Electron capture from Be³⁺ (n = 3) into F⁸⁺ (n = 6)

An electron in ℝ³ has H = −½Δ − 9/r_A − 4/r_B in atomic units, with A and B fixed R apart. In ξ = (r_A+r_B)/R and η = (r_B−r_A)/R, the level 6gπ of FBe¹²⁺ has axial angular momentum m = 1, one node in ξ and 3 nodes in η, and 7hπ has one more in η (the names are those of the united atom). How close do their energies E come for 13 ≤ R ≤ 20?

Bounds are rounded outwards (lower ones down, upper ones up). Percentages and the tables' bounds on the gap come from the printed numbers.

A's n = 6 parabolic state with n₁ = 1, n₂ = 3 has E ≈ −9/8 − 4/R − 8/R² + 88/(9R³), and B's n = 3 state with n₂ = 0 has E ≈ −8/9 − 9/R + 81/(8R²) + 81/(16R³). To order 1/R these uncertified curves meet at 5/(17/72) = 21.2, and with all their terms at 16.6. Their combinations have 3 + 0 = 3 or 4 nodes in η.

With E = −2p²/R², 2r_Ar_B(H−E) is the sum of X = −∂(ξ²−1)∂ + 1/(ξ²−1) + p²(ξ²−1) − 13Rξ on ξ > 1 and Y = −∂(1−η²)∂ + 1/(1−η²) + p²(1−η²) − 5Rη on |η| < 1. Both levels use X's second eigenvalue α, with Y's fourth or fifth β. Those never coincide, so 6gπ and 7hπ can't cross. As α + β grows with p and vanishes at a level, the level is above a trial energy exactly when α + β > 0 there. On Laguerre and Legendre series, X and Y are diagonal plus a sum of squares. Dropping the squares beyond a cut gives exact floors under α and β, and zeroing the coefficients beyond it gives ceilings.
At R = 16.8571 and p = 14.0476, 6gπ has α ≤ −131.5432 and β ≤ 131.5429, so α + β ≤ −0.0003, and 7hπ has α ≥ −131.5433 and β ≥ 131.5441, so α + β ≥ 0.0008. In Y, 197.3(1−η²) − 84.29η crests at η = −0.21 with the value 206.3, 74.8 above 6gπ's β ≈ 131.5, so the electron has to tunnel from B to A.

At 16.8571, cuts at N Laguerre and L Legendre terms give:
N | L | 6gπ | 7hπ | apart by at least | time
3 | 14 | [−1.50, −1.38] | [−1.41, −1.36] | overlap | 7 ms
3 | 16 | [−1.422, −1.387] | [−1.406, −1.383] | overlap | 8 ms
4 | 18 | [−1.3905, −1.3888] | [−1.3891, −1.3886] | overlap | 9 ms
4 | 20 | [−1.38906, −1.38887] | [−1.38905, −1.38886] | overlap | 10 ms
5 | 23 | [−1.3888966, −1.3888959] | [−1.3888834, −1.3888827] | 0.0000125 | 20 ms
6 | 26 | [−1.3888961, −1.3888960] | [−1.3888829, −1.3888828] | 0.0000131 | 10 ms

From 13 to 20 the two trade places. The last column has each one's probability (uncertified) of being on B's side of the crest in Y's potential.
R | 6gπ | 7hπ | gap ≤ | on B
13 | [−1.527, −1.526] | [−1.478, −1.477] | 0.050 | >0.99, <0.01
16.855 | [−1.388950, −1.388949] | [−1.388924, −1.388923] | 2.7×10⁻⁵ | 0.93, 0.07
16.8565 | [−1.388911, −1.388910] | [−1.388896, −1.388895] | 1.6×10⁻⁵ | 0.72, 0.28
16.8571 | [−1.38889602, −1.38889601] | [−1.38888281, −1.38888280] | 1.33×10⁻⁵ | 0.51, 0.49
16.858 | [−1.388878, −1.388877] | [−1.388862, −1.388861] | 1.7×10⁻⁵ | 0.21, 0.79
16.86 | [−1.388841, −1.388840] | [−1.388808, −1.388807] | 3.4×10⁻⁵ | 0.04, 0.96
20 | [−1.344, −1.343] | [−1.315, −1.314] | 0.030 | <0.01, >0.99

A table says nothing between its rows, but the product RE falls as R grows, by the virial theorem. So on a stretch [x, y] the gap is at least (y × 7hπ's floor at y − x × 6gπ's ceiling at x)/y. For instance,
on [19.58, 20], (19.58×1.349 − 20×1.315)/20 ≥ 0.00567;
on [19.22, 19.58], (19.22×1.353 − 19.58×1.324)/19.58 ≥ 0.00412;
on [18.91, 19.22], (18.91×1.357 − 19.22×1.331)/19.22 ≥ 0.00411;
on [16.857129, 16.857198], (16.857129×1.3888953 − 16.857198×1.3888806)/16.857198 ≥ 9.01×10⁻⁶;
on [16.85706, 16.857129], (16.85706×1.3888969 − 16.857129×1.3888822)/16.857129 ≥ 9.01×10⁻⁶;
on [16.85699, 16.85706], (16.85699×1.3888985 − 16.85706×1.3888837)/16.85706 ≥ 9.03×10⁻⁶;
on [13.48, 13.9], (13.48×1.505 − 13.9×1.453)/13.9 ≥ 0.00652;
on [13, 13.48], (13×1.526 − 13.48×1.464)/13.48 ≥ 0.00766.
148 stretches prove a gap of at least 8.00×10⁻⁶, 209 stretches (3.4 s) prove 1.20×10⁻⁵, and 359 stretches (5.4 s) prove 1.30×10⁻⁵. So the least gap is in [1.30×10⁻⁵, 1.33×10⁻⁵], which fixes it to 2.3%; its top end is 0.0015% of Be³⁺'s n = 3 binding energy.

The slopes of the two series differ by 5/R² − 36.3/R³ + 14.1/R⁴ = 0.0102 at R = 16.9. With that, Landau–Zener theory (no bound) gives even odds of capture in one passage at the radial speed π(1.33×10⁻⁵)²/(2 ln 2 × 0.0102) = 3.9×10⁻⁸.